Bounds on the charge gap of a C₁₂H₁₂ hydrocarbon with one square in the Pariser–Parr–Pople model

The molecule is C₁₂H₁₂, with the SMILES C=CC=CC1=CC(C=CC=C)=C1. Its 12 carbons, numbered in that order, have one π orbital each, and the 12 bonds are 1–2–…–11, 5–12 and 7–12. The Hamiltonian is H = −Σ tᵢⱼhᵢⱼ + U Σ nᵢ↑nᵢ↓ + Σ Vᵢⱼ(nᵢ − 1)(nⱼ − 1), where hᵢⱼ = Σσ (c†ᵢσ cⱼσ + h.c.) hops along a bond. The hopping tᵢⱼ is 2.6 eV on 1–2, 3–4, 8–9 and 10–11, 2.2 eV on 2–3, 4–5, 7–8 and 9–10, and 2.4 eV on the other bonds, with U = 11.13 eV. The geometry is idealized as flat, with bonds of 1.4 Å, regular rings, radial bonds from the rings and 120° angles in the chains; 1–2–3–4, 2–3–4–5, 3–4–5–6, 12–7–8–9, 7–8–9–10 and 8–9–10–11 are trans. The last sum has each pair of atoms once. At r Å apart, Vᵢⱼ is the Mataga–Nishimoto form U/(1 + Ur/14.4) rounded to 0.01 eV, which at the shortest distances gives 5.35 eV at 1.40 Å, 4.40 eV at 1.98 Å and 3.87 eV at 2.425 Å.

E(N) is the lowest energy of this finite lattice model with N π electrons and any spin. We bound Δ = E(13) + E(11) − 2E(12), the model's ionization energy less its electron affinity.

Bounds are rounded outwards (lower ones down, upper ones up). Differences and percentages come from the printed numbers.

The Hückel levels are ±5.4614, ±4.1617, ±3.7240, ±2.4249, ±1.5954 and 0 (twice) eV, so 12 free electrons leave an open shell, with two in the two orbitals at 0 eV. The interaction alone is least for occupations such as 111111111110, 111111111111 and 211111111111, with 11, 12 and 13 electrons. The graph is bipartite, so particle–hole symmetry gives E(13) = E(11) + 11.13 eV.

energy | N = 11 | N = 12 | N = 13 | second difference
free electrons | −34.7348 | −34.7348 | −34.7348 | 0.0000
least interaction energy | 0 | 0 | 11.13 | 11.13
best determinant found (upper bounds) | −21.223 | −18.965 | −10.093 | 6.614
Lanczos vector (upper bounds) | −23.791 | −21.393 | −12.661 | 6.334

The Lanczos vectors have spins 1/2, 0 and 1/2. To prove Δ > 0, lower bounds on E(11) and E(13) must add up to more than 2×(−21.393) = −42.786 eV. For each N we minimize ⟨H⟩ over moments for which ⟨A†B⟩ is a positive semidefinite matrix and ⟨A†(Σnᵢ − N)⟩ = 0, averaging over the symmetry (1↔11, 2↔10, 3↔9, 4↔8, 5↔7, 6↔12), and verify the dual solution in interval arithmetic. For N = 11 and 13 every multiplet has a member with total Sᶻ = ½, so that is fixed too. Rung 0 draws A and B from 1, cᵢσ, nᵢ, nᵢ↑nᵢ↓, cᵢ↑cᵢ↓ and the spins Sᵢ, and each later rung adds a family, all together with adjoints, spin-rotated images and i ↔ j.

rung | added | most moments | seconds | E(11) ≥ | E(12) ≥ | E(13) ≥ | Δ ≥ | Δ ≤
0 | – | 468 | 1.6 | −36.058 | −34.735 | −24.928 | −18.200 | 33.018
1 | nᵢ↓cᵢ↑ on the 12 atoms | 672 | 1.5 | −28.077 | −24.894 | −16.947 | −2.238 | 13.336
2 | c†ᵢσ cⱼσ′ and cᵢσ cⱼσ′ on the 12 bonds | 1812 | 19 | −26.168 | −23.324 | −15.038 | 1.580 | 10.196
3 | Sᶻᵢcⱼ↑ + S⁻ᵢcⱼ↓ on the 12 bonds | 2512 | 38 | −25.286 | −22.184 | −14.156 | 3.344 | 7.916
4 | nᵢcⱼ↑ on the 12 bonds | 3650 | 78 | −25.030 | −22.064 | −13.900 | 3.856 | 7.676

Rung 2 is the first to prove Δ > 0. By the last, 12 electrons are favoured over both 11 and 13 for every chemical potential between −21.393 + 25.030 = 3.637 and −13.900 + 21.393 = 7.493 eV. The last brackets on the three energies are 1.239, 0.671 and 1.239 eV wide, which makes that on Δ 3.820 eV wide, or 60% of the trial states' |Δ|.

Rung 3 gives these bounds when it is told less about the sector.

rung 3 with | E(11) ≥ | E(12) ≥ | E(13) ≥ | Δ ≥ | Δ ≤
no condition on Sᶻ | −25.422 | −22.184 | −14.292 | 3.072 | 7.916
only ⟨Σnᵢ⟩ = N | −25.422 | −22.184 | −14.292 | 3.072 | 7.916

These are some of the last rung's uncertified moments, with the symmetry-averaged trial states' in brackets.

moment | N = 11 | N = 12 | N = 13
⟨n₁⟩ | 0.898 (0.906) | 1.000 (1.000) | 1.102 (1.094)
⟨n₂⟩ | 0.961 (0.988) | 1.000 (1.000) | 1.039 (1.012)
⟨n₃⟩ | 0.879 (0.859) | 1.000 (1.000) | 1.121 (1.141)
⟨n₄⟩ | 0.938 (0.968) | 1.000 (1.000) | 1.062 (1.032)
⟨n₅⟩ | 0.891 (0.803) | 1.000 (1.000) | 1.109 (1.197)
⟨n₆⟩ | 0.932 (0.976) | 1.000 (1.000) | 1.068 (1.024)
Σ⟨nᵢ↑nᵢ↓⟩ | 1.262 (1.454) | 1.571 (1.610) | 2.262 (2.454)